Relaxation rate of a birth–death process with stimulated and spontaneous emission

A count n = 0, 1, 2, … rises by one at rate b(n) = 2n(n − 1) + 6(n + 1) (pairwise autocatalysis + stimulated and spontaneous emission) and falls by one at rate d(n) = 0.1n(n − 1)(n − 2) + 2n(n + 5) (three-body loss + recombination with an excess partner). Bound the generator's gap Δ, with no cut-off on n.

Bounds are rounded outwards (lower ones down, upper ones up), and the constant B in Hardy's inequality is rounded up. Percentages come from the printed bounds.

For any observable f, the differences f(n+1) − f(n) decay under a tridiagonal matrix whose row n is −d(n), a(n) = b(n) + d(n+1), −b(n+1). Constants drop out, so its lowest level is Δ. A positive trial vector with successive ratios v(n) gives Chen's Barta-type bound Δ ≥ inf κ(n), κ = a(n) − d(n)/v(n−1) − b(n+1)v(n).
With v = 1, κ = 0.3n² − 0.3n + 6, and runs 6, 6, 6.6, 7.8, 9.6, 12, …. Its least value is at n = 0, so Δ ≥ 6.

From π(n+1)/π(n) = b(n)/d(n+1), the equilibrium π runs 0.5236, 0.2618, 0.1122, 0.0508, 0.0246, 0.0125, 0.0066, 0.0036, …, with median 0. Hardy's inequality gives Δ ≥ 1/(4B), where B is the largest product of a tail's probability and the resistance Σ1/(πb) between it and the median. From the unrounded π, the largest is 0.476 × 0.318 for n ≥ 1. So Δ ≥ 1/(4 × 0.152) ≥ 1.64.

To force κ ≥ x, take p(n) = b(n+1)v(n) from the pivots p(n) = a(n) − x − b(n)d(n)/p(n−1):
n | b | d | a | p at x = 7.5, rounded down | at 7.6, up
0 | 6 | 0 | 18 | 10.5 | 10.4
1 | 12 | 12 | 40 | 18.78 | 18.56
2 | 22 | 28 | 70.6 | 30.29 | 29.82
3 | 36 | 48.6 | 110.4 | 45.13 | 44.13
4 | 54 | 74.4 | 160 | 63.47 | 61.36
5 | 76 | 106 | 220 | 85.57 | 81.11
6 | 102 | 144 | 291 | 111.8 | 102.4
7 | 132 | 189 | 373.6 | 142.9 | 122.4
8 | 166 | 241.6 | 468.4 | 180.2 | 133.2
9 | 204 | 302.4 | 576 | 226.1 | 105.3
10 | 246 | 372 | 697 | 284.7 | −179.6
11 | 292 | 451 | 832 | 361.9 | –
12 | 342 | 540 | 981.6 | – | –
As p(11) ≥ b(12), continue with v = 1. Then κ(12 + j) − 7.5 ≥ 0.3j² + 6.9j + 38.1 ≥ 0, so Δ ≥ 7.5. The pivot −179.6 shows that a finite block has a level at or below 7.6, so Δ ≤ 7.6.

The same two tests, with x optimized:
pivots kept | tail v | Δ ≥ | Δ ≤ | width over the best upper bound | seconds
3 | 1 | 6.16 | 10.6 | 59% | 0.05
6 | 1 | 6.98 | 8.24 | 17% | 0.05
9 | 1 | 7.42 | 7.69 | 3.6% | 0.05
12 | 1 | 7.514 | 7.561 | 0.62% | 0.05
15 | 1 | 7.5280 | 7.5346 | 0.088% | 0.05
18 | 1 | 7.52974 | 7.53051 | 0.010% | 0.05
21 | 1 | 7.52991 | 7.53000 | 0.0012% | 0.05

So 7.52991 ≤ Δ ≤ 7.53000, a width of 0.0012% of the upper bound. Hardy reaches 22% of that bound, and v = 1 reaches 80%. The test function n has ⟨b⟩/Var n ≈ 14.9/1.84, about 1.08 times that bound (uncertified).